Delsarte–Yudin bounds for 72 particles on the sphere S³ with the Riesz repulsion 1/r⁶

N = 72 classical particles lie on the unit sphere in ℝ⁴, and r is the chord between two. The energy E sums 1/r⁶ over all 2556 pairs, and E₀ is its minimum.

Bounds are rounded outwards (lower ones down, upper ones up). Gaps come from the printed bounds.

With t = x·y = 1 − r²/2, a pair has f(t) = 1/(2 − 2t)³. The zonal polynomials of S³ are P₁ = t, P₂ = (4t² − 1)/3, P₃ = 2t³ − t, P₄ = (16t⁴ − 12t² + 1)/5, P₅ = (16t⁵ − 16t³ + 3t)/3, P₆ = (64t⁶ − 80t⁴ + 24t² − 1)/7, … By the addition theorem, each structure factor S_k = 1 + (1/36) Σ_pairs P_k(t) is a sum of squares. For h = Σ c_k P_k,
E = 2592 c₀ − 36 h(1) + Σ_pairs (f − h) + 36 Σ_(k≥1) c_k S_k,
so E₀ ≥ 2592 c₀ − 36 h(1) if h ≤ f and c₁, c₂, … ≥ 0.

Where should h touch f? The uniform moments are ⟨t^j⟩ = 0, 1/4, 0, 1/8, 0, 5/64, 0, 7/128, 0, … If S₁ to S_m vanished, a particle's 71 partners would have Σ t^j = 72⟨t^j⟩ − 1 = −1, 17, −1, 8, −1, 37/8, −1, 47/16, −1, … up to j = m. Rule m, the Gauss or Radau quadrature for these sums, puts w partners at each root t of a polynomial. As f's derivatives are nonnegative, its Hermite interpolant there is an h ≤ f. Each has c_k ≥ 0, and proves E₀ ≥ 36 Σ w f. The last column is the rule's own 1 + Σ w P_(m+1)(t), which no real configuration can make negative. All entries are calculated from the unrounded t and w.
m | polynomial | t (w) | f(t) | lower bound | S_(m+1)
1 | 71t + 1 | −0.014 (71) | 0.1199 | 306 | −23
2 | (t + 1)(35t − 8) | −1 (14.02), 8/35 (56.98) | 0.01563, 0.2723 | 566 | −25
3 | 67t² + 3t − 16 | −0.512 (34.9), 0.467 (36.1) | 0.03619, 0.8246 | 1117 | −12
4 | (t + 1)(48t² − 13t − 8) | −1 (4.92), −0.295 (38.88), 0.566 (27.2) | 0.01563, 0.05760, 1.524 | 1575 | −13
5 | 58t³ + 6t² − 27t − 1 | −0.718 (17.05), −0.037 (34.73), 0.652 (19.22) | 0.02464, 0.1121, 2.956 | 2200 | −7.4
6 | (t + 1)(104t³ − 24t² − 39t + 4) | −1 (2.22), −0.561 (22.42), 0.099 (30.86), 0.692 (15.5) | 0.01563, 0.03289, 0.1710, 4.288 | 2610 | −6.9
7 | 168t⁴ + 40t³ − 111t² − 15t + 8 | −0.823 (8.88), −0.359 (23.83), 0.223 (25.57), 0.722 (12.72) | 0.02062, 0.04976, 0.2664, 5.812 | 2955 | −3.2
8 | (t + 1)(320t⁴ − 8t³ − 192t² + 3t + 12) | −1 (1.06), −0.723 (12.22), −0.258 (23.15), 0.275 (22.83), 0.732 (11.75) | 0.01563, 0.02442, 0.06278, 0.3275, 6.475 | 3071 | −0.54
9 | 272t⁵ + 240t⁴ − 176t³ − 144t² + 15t + 9 | −0.957 (1.85), −0.695 (12.32), −0.243 (22.7), 0.280 (22.47), 0.732 (11.67) | 0.01668, 0.02566, 0.06514, 0.3347, 6.529 | 3079 | 7.3
At m = 10, the rule has a root outside (−1, 1). Rule 9 has S₁₁ = 3.0, S₁₂ = −4.2, S₁₃ = 0.74, S₁₄ = 0.93, S₁₅ = 0.93.

For an explicit h of degree 5, round the nodes to −0.7, −0.7, −0.05, −0.05, 0.65, 0.65 (doubled where h is tangent). Calculated unrounded and shown to 4 decimals, f's divided differences are
order 0: 0.0254, 0.0254, 0.108, 0.108, 2.9155, 2.9155
order 1: 0.0449, 0.127, 0.3085, 4.0107, 24.9896
order 2: 0.1263, 0.2793, 5.2888, 29.9699
order 3: 0.2354, 3.7108, 35.2587
order 4: 2.5743, 23.3688
order 5: 15.4033
h = 0.0254 + 0.0449(t + 0.7) + 0.1263(t + 0.7)² + 0.2354(t + 0.7)²(t + 0.05) + 2.5743(t + 0.7)²(t + 0.05)² + 15.4033(t + 0.7)²(t + 0.05)²(t − 0.65)
= 0.1154 − 0.0181t − 3.4281t² − 1.1787t³ + 15.6672t⁴ + 15.4033t⁵
= 1.2168 + 4.2061 P₁ + 6.2417 P₂ + 7.1123 P₃ + 4.896 P₄ + 2.8881 P₅.
Here f − h = (t + 0.7)²(t + 0.05)²(t − 0.65)² f⁽⁶⁾(ξ)/720 ≥ 0, h(1) = 26.561 and E₀ ≥ 2197.

Rule 9 violates S₁₂ ≥ 0. Linear programs go further, with h ≤ f proved in interval arithmetic.
degree | k > 9 held at S_k ≈ 0 | nearest shells t (w) with w ≥ 0.01, uncertified | lower bound | next S_k ≤ −0.002 (k ≤ 28) | seconds
12 | 12 | −0.169 (15.76), 0.289 (21.6), 0.733 (11.57) | 3088 | S₁₃ = −1.9 | 0.1
13 | 11, 12, 13 | −0.016 (8.29), 0.302 (19.86), 0.734 (11.48) | 3095 | S₁₄ = −0.91 | 0.1
14 | 11, 12, 13, 14 | 0.057 (8.4), 0.315 (18.13), 0.735 (11.4) | 3101 | S₁₅ = −0.68 | 0.1
15 | 11, 12, 13, 14, 15 | 0.111 (8.97), 0.325 (16.38), 0.735 (11.36) | 3104 | S₁₉ = −1.2 | 0.1
28 | 11, 12, 13, 14, 15, 19, 23, 24 | 0.145 (9.22), 0.331 (15.16), 0.735 (11.35) | 3105 | – | 0.2

The best of 1000 numerical descents has, numerically, 38 kinds of site, with t from −1 to 0.788. Its verified energy gives 3105 ≤ E₀ ≤ 3234. Relative to the upper bound, the gap is 91% at degree 1, 82% at 2, 65% at 3, 51% at 4, 32% at 5, 19% at 6, 8.6% at 7, 5.0% at 8, 4.8% at 9, 4.5% at 12, 4.3% at 13, 4.1% at 14, 4.0% at 15 and 4.0% at 28.

Of the remaining gap of 129, Σ (f − h) supplies 51.0% (all shares are uncertified, and from unrounded values). Here the trial's pairs are assigned to the relaxed optimum's nearest shell in t, for the first 7 of 9:
r | partners, relaxed | partners, trial | share of gap
0.728 | 11.3 | 11.56 | 45.9%
1.157 | 15.2 | 14.33 | 3.6%
1.308 | 9.22 | 10.39 | 0.1%
1.536 | 8.11 | 8.22 | under 0.1%
1.625 | 12.1 | 7.92 | under 0.1%
1.667 | 2.69 | 6.17 | under 0.1%
1.814 | 2.03 | 4 | under 0.1%
The S_k supply 49.0%, with 18.0% from those that the next table leaves out. Forbidding P_k at degree 28 adds the last column to the relative gap. A 0 means zero within the solvers' tolerance.
k | c_k | relaxed S_k | trial S_k | share of gap | loss
1 | 7.80 | 0 | 0.00062 | 0.1% | 93%
2 | 13.2 | 0 | 0.0040 | 1.5% | 83%
7 | 4.17 | 0 | 0.058 | 6.8% | 13%
8 | 1.29 | 0 | 0.11 | 4.0% | 2.5%
9 | 0 | 0.49 | 1.5 | 0% | 0
10 | 0 | 7.3 | 4.8 | 0% | 0
11 | 0.387 | 0 | 0.60 | 6.5% | 0.066%
12 | 0.742 | 0 | 0.58 | 12.1% | 0.54%

No slack term can exceed the gap, so a ground state has every r ≥ 0.42 (by interval bounds on the last f − h; the trial's least is 0.651) and S₁ ≤ 129/(36c₁) ≤ 0.46, or |Σx| ≤ 5.8.